Lehmann's bounds on three ³Σu⁺ levels of two electrons on five charges 3/4 (line, R = 2.5 bohr)

Two electrons move in the continuum around fixed point charges: X(1), X(2), X(3), X(4) and X(5) lie on a line in that order, with spacing R, where R = 2.5. In atomic units Ĥ = h₁ + h₂ + 1/r₁₂, with h = −∇²/2 − (3/4)/r_X(1) − (3/4)/r_X(2) − (3/4)/r_X(3) − (3/4)/r_X(4) − (3/4)/r_X(5). Energies omit the Coulomb energy among the centres, 4·(9/16)/2.5 + 3·(9/16)/5 + 2·(9/16)/7.5 + (9/16)/10 ≈ 1.444. The point group is D∞h, of whose rotations about the z axis only multiples of 45° are used to sort the states. In the sector ³Σu⁺ (transforming like z), the levels are E₀ ≤ E₁ ≤ …, with each multiplet counted once. Enclose the lowest few together.

Energy bounds are rounded outwards (lower ones and ρ down, upper ones up), and certified gaps are rounded up. Heights above E₀ and their percentages come from the printed bounds.

The states of h below −0.36 are counted by the eigenvalues above 1 of its Birman–Schwinger kernel. Expanding that in 1425 Sturmians, with a bound on the rest, shows that eigenvalue number 24 is at most 0.986, so there are only 23: 5×σg + 4×σu + 3×πu + 2×πg + δg + δu. Gaussian orbitals |i⟩ approximate those, and 2×σg + πg more allow for correlation. Bounds on their residuals prove h ≥ Σ eᵢ|i⟩⟨i| − 0.36(1 − P), where P projects on all 27. These are the main ones used below, with their radius about the centre of charge, their mean inverse distance from each kind of centre (which shows where they sit) and their e:

orbital | √⟨r²⟩ | ⟨1/r_X(1)⟩ | ⟨1/r_X(2)⟩ | ⟨1/r_X(3)⟩ | e
1σg | 2.34 | 0.23 | 0.48 | 0.70 | −1.2186
1σu | 3.45 | 0.31 | 0.52 | 0.35 | −1.0842
2σg | 4.08 | 0.39 | 0.36 | 0.45 | −0.9325
2σu | 4.82 | 0.43 | 0.33 | 0.28 | −0.7594
3σg | 4.8 | 0.34 | 0.40 | 0.39 | −0.6196
4σg | 4.6 | 0.18 | 0.24 | 0.32 | −0.5771
3σu | 5.8 | 0.20 | 0.22 | 0.20 | −0.4773

Without repulsion a configuration has its bare energy, the sum of its e. A state with an electron outside P is only known to lie above −1.2186 − 0.36 = −1.5786, a ceiling on every bound from these orbitals. Bazley's projection restores part of the repulsion: by Cauchy–Schwarz, 1/r₁₂ is at least the operator that is (Q r₁₂ Q)⁻¹ on a set Q of configurations and 0 elsewhere, so that replacement lowers every level.

Alone in Q, a configuration is lifted by 1/⟨r₁₂⟩, which is less than its true ⟨1/r₁₂⟩, while the others stay at their bare energies. The lowest few are:

sector | configuration | bare | ⟨r₁₂⟩ | bare + 1/⟨r₁₂⟩ | ⟨1/r₁₂⟩
³Σu⁺ | 1σg 1σu | −1.2186 − 1.0842 = −2.3028 | 4.678 | −2.09 | 0.248
³Σu⁺ | 1σu 2σg | −1.0842 − 0.9325 = −2.0167 | 5.883 | −1.85 | 0.223
³Σu⁺ | 1σg 2σu | −1.2186 − 0.7594 = −1.9780 | 4.945 | −1.78 | 0.245
³Σu⁺ | 1σu 3σg | −1.0842 − 0.6196 = −1.7038 | 5.261 | −1.51 | 0.250
³Σu⁺ | 1σg 3σu | −1.2186 − 0.4773 = −1.6959 | 5.924 | −1.53 | 0.196
³Σu⁺ | 2σg 2σu | −0.9325 − 0.7594 = −1.6919 | 6.780 | −1.54 | 0.209
³Σu⁺ | 1σu 4σg | −1.0842 − 0.5771 = −1.6613 | 5.395 | −1.48 | 0.215

That projection supplies a ρ ≤ Eₙ. Take the lowest n Ritz functions ψ of K correlated Gaussians, with upper bounds λ and residuals r = (Ĥ − λ)ψ. If their matrix of (Ĥ − x)(Ĥ − ρ) has k negative eigenvalues, then at least k levels lie between x and ρ, so Eₙ₋ₖ > x. That is Lehmann's bound. Even with half its kinetic energy, h is certified to stay above −1.69. So with T the electrons' kinetic energy and any s > 0, Ĥ + c ≥ (T + s)/2 for c = 3.38 + s/2. Dividing the product by Ĥ + c gives a weighted bound, in which (ρ + c)μ takes the place of ‖r‖² when x is near λ, for a certified μ ≥ 2⟨r|(T + s)⁻¹|r⟩. For comparison, "one by one" estimates the gap from applying that to single functions from the top down, each taking as its ρ the better of the result for the level above and Bazley's bound on it.

³Σu⁺ has 7·4 (σg⊗σu) + 3·3 (πu⊗πg) + 1·1 (δg⊗δu) = 38 configurations. With Q made from the lowest orbitals:

orbitals | size of Q | E₀ ≥ | E₁ ≥ | E₂ ≥ | E₃ ≥
2 | 1 | −2.0891 | −2.0167 | −1.9780 | −1.7038
3 | 2 | −2.0847 | −1.9780 | −1.8222 | −1.7038
4 | 4 | −2.0826 | −1.8167 | −1.7602 | −1.7038
7 | 6 | −2.0823 | −1.8132 | −1.7585 | −1.6959
11 | 13 | −2.0815 | −1.8128 | −1.7580 | −1.6004
23 | 27 | −2.0811 | −1.8116 | −1.7548 | ceiling
24 | 31 | −2.0810 | −1.8115 | −1.7546 | ceiling
27 | 38 | −2.0809 | −1.8113 | −1.7545 | ceiling

Take n = 3, ρ = −1.579, s = 1 and c = 3.88. In brackets is each Ritz value's gap to its weighted lower bound, with both rounded outwards:

K | λ₀ | λ₁ | λ₂ | seconds
12 | −2.066 (0.153) | −1.787 (0.358) | −1.723 (0.362) | 0.7
24 | −2.0748 (0.0345) | −1.800 (0.110) | −1.741 (0.148) | 1.5
48 | −2.0779 (0.0066) | −1.8051 (0.0252) | −1.7467 (0.0356) | 4.6
96 | −2.07845 (0.00097) | −1.8062 (0.0034) | −1.7478 (0.0063) | 15
192 | −2.07853 (0.00012) | −1.80633 (0.00041) | −1.74801 (0.00065) | 48
384 | −2.078544 (0.000013) | −1.806353 (0.000044) | −1.748037 (0.000076) | 200

At K = 384, the certified gaps compare with the estimates from the matrix's diagonal alone:

level | ‖r‖²/(ρ − λ) | unweighted gap | μ(ρ + c)/(ρ − λ) | weighted gap | one by one
E₀ | 0.00549/0.499544 ≈ 0.011 | 0.012 | 2.65×10⁻⁶·2.301/0.499544 ≈ 1.2×10⁻⁵ | 0.000013 | 2.0×10⁻⁵
E₁ | 0.00601/0.227353 ≈ 0.026 | 0.027 | 4.29×10⁻⁶·2.301/0.227353 ≈ 4.3×10⁻⁵ | 0.000044 | 0.00016
E₂ | 0.00689/0.169037 ≈ 0.041 | 0.041 | 5.51×10⁻⁶·2.301/0.169037 ≈ 7.5×10⁻⁵ | 0.000076 | 7.5×10⁻⁵

level | leading configurations (uncertified) | best enclosure | height above E₀
E₀ | 1σg 1σu 92%, 1σu 2σg 5% | [−2.078557, −2.078544] | —
E₁ | 1σu 2σg 81%, 1σg 1σu 5% | [−1.806397, −1.806353] | [0.272147, 0.272204] (±0.010%)
E₂ | 1σg 2σu 87%, 1σu 2σg 6% | [−1.748113, −1.748037] | [0.330431, 0.330520] (±0.013%)